Ground-state bootstrap of a Fermi–Pasta–Ulam–Tsingou chain with fixed ends

On the whole of ℝ², with ħ = 1, H = ½(p_x² + p_y²) + V and
  V = [x² + (y − x)² + y²] + [x⁴ + (y − x)⁴ + y⁴].
Bound the ground energy E₀ on both sides.

Bounds, including derived ones, are rounded outwards (lower ones down, upper ones up). Widths and growth factors come from the printed numbers, and keep two significant digits.

Expanded, V = 2x⁴ − 4x³y + 6x²y² − 4xy³ + 2y⁴ + 2x² − 2xy + 2y². The ground state is invariant under (x, y) → (−x, −y) and (x, y) → (y, x). The partial derivatives of V are
  V_x = 8x³ − 12x²y + 12xy² − 4y³ + 4x − 2y
  V_y = −4x³ + 12x²y − 12xy² + 8y³ − 2x + 4y
Stationarity, ⟨[H, O]⟩ = 0, gives
  O = xp_x: ⟨p_x²⟩ = 8⟨x⁴⟩ − 12⟨x³y⟩ + 12⟨x²y²⟩ − 4⟨xy³⟩ + 4⟨x²⟩ − 2⟨xy⟩
So E₀ = ⟨ε⟩, with ε = 6x⁴ − 12x³y + 18x²y² − 12xy³ + 6y⁴ + 4x² − 4xy + 4y².

Every state has ⟨O†O⟩ ≥ 0, and the ground state also has ⟨O†[H, O]⟩ ≥ 0, as O cannot lower its energy. For O = ∂_x + W, with a polynomial W, these are ⟨P⟩ ≥ 0 and ⟨N⟩ ≥ 0, where
  P = xV_x + W² − W_x, N = ½V_xx − 2WV_x + 0.5|∇W|², and likewise in the other variables.

From below:
  O = ∂_x + 2.5x − 0.7y: P₁ = 8x⁴ − 12x³y + 12x²y² − 4xy³ + 10.25x² − 5.5xy + 0.49y² − 2.5
  O = ∂_y − 0.7x + 2.5y: P₂ = −4x³y + 12x²y² − 12xy³ + 8y⁴ + 0.49x² − 5.5xy + 10.25y² − 2.5
  ε − 0.5P₁ − 0.5P₂ = 2x⁴ − 4x³y + 6x²y² − 4xy³ + 2y⁴ − 1.37x² + 1.5xy − 1.37y² + 2.5
This equals 2.24 + vᵀGv, where the positive pivots of G's Gaussian elimination show that it is a sum of squares:
  v = (y², xy, x², 1), G = [2, −2, 1.8, −0.685; −2, 2.4, −2, 0.75; 1.8, −2, 2, −0.685; −0.685, 0.75, −0.685, 0.26], pivots ≈ 2.0, 0.40, 0.28, 0.010
Hence E₀ ≥ 2.24.

From above:
  O = ∂_x + 3.4x − 0.3y: N₃ = −54.4x⁴ + 86.4x³y − 88.8x²y² + 34.4xy³ − 2.4y⁴ − 15.2x² + 4xy + 4.8y² + 7.825
  O = ∂_y − 0.3x + 3.4y: N₄ = −2.4x⁴ + 34.4x³y − 88.8x²y² + 86.4xy³ − 54.4y⁴ + 4.8x² + 4xy − 15.2y² + 7.825
  −ε − 0.16N₃ − 0.16N₄ = 3.088x⁴ − 7.328x³y + 10.416x²y² − 7.328xy³ + 3.088y⁴ − 2.336x² + 2.72xy − 2.336y² − 2.504
This equals −3.01 + vᵀGv:
  v = (y², xy, x², 1), G = [3.088, −3.664, 2.9, −1.168; −3.664, 4.616, −3.664, 1.36; 2.9, −3.664, 3.088, −1.168; −1.168, 1.36, −1.168, 0.506], pivots ≈ 3.1, 0.27, 0.18, 0.014
Hence E₀ ≤ 3.01.

Give weight 1 to x and y and weight 2 to each momentum. Both conditions, for all O up to a total weight, and stationarity, for products of two such O, form a semidefinite program in the moments. Its least and greatest ⟨H⟩ bound E₀, and its duals are checked exactly. The width between the bounds is relative to the zero-point energy, E₀ − min V ≈ 2.51.

constraints | free moments | lower | upper | width | seconds
⟨V⟩ with position moments only | 5 | 0 | none | — | 0.03
weight 2, without ⟨O†[H, O]⟩ ≥ 0 | 5 | 2.27 | none | — | 0.03
weight 2 (8 operators) | 5 | 2.27 | 2.86 | 0.24 | 0.06
weight 3 (16 operators) | 10 | 2.5073 | 2.520 | 0.0051 | 0.08
weight 4 (30 operators) | 16 | 2.5083259 | 2.508387 | 2.4×10⁻⁵ | 0.1
weight 5 (50 operators) | 25 | 2.50832758 | 2.50832763 | 2.0×10⁻⁸ | 0.3

Trial states give E₀ ≤ 2.66 (Hartree product) and E₀ ≤ 2.50832760 (44 oscillator states a variable). The bootstrap's upper bound passes the first at weight 3.

With constraints left out at weight 3, each bound's distance from the opposite end of the best interval, [2.50832758, 2.50832760], grows by the factor in brackets:

restriction | lower | upper
momenta appear in no product | 2.5037 (×4.5) | 2.86 (×30)
no O above weight 2 mixes variables | 2.478 (×30) | 2.572 (×5.5)
⟨O†O⟩ only without momenta | 1.36 (×1100) | 2.86 (×30)
⟨O†[H, O]⟩ ≥ 0 only to weight 2, stationarity kept | 2.27 (×230) | 2.86 (×30)
⟨O†O⟩ only to weight 2 | 2.27 (×230) | 2.86 (×30)

The same constraints bound other means. The further columns are uncertified.

mean of | certified at weight 3 | a loose optimum at weight 2, without ⟨O†[H, O]⟩ ≥ 0 | Hartree product state
x² | [0.1879, 0.1898] | 0.2118 | 0.16
xy | [0.0547, 0.0567] | 0.057 | 0 within 10⁻⁴
x⁴ | [0.1020, 0.1039] | 0.07443 | 0.074
p_x² | [1.4559, 1.4649] | 1.27 | 1.55

The loose optimum has ⟨x⁴⟩/⟨x²⟩² = 1.66, while the true ratio is in [2.83, 2.95]. The covariance of x and y is in [0.0547, 0.0567], so they are correlated. O = x + y − 0.05x³ − 0.06x²y − 0.06xy² − 0.05y³ has zero mean, ⟨O[H, O]⟩ ≤ 0.9134 and ⟨O²⟩ ≥ 0.4426, so E₁ − E₀ ≤ 2.064 (diagonalization gives 2.034).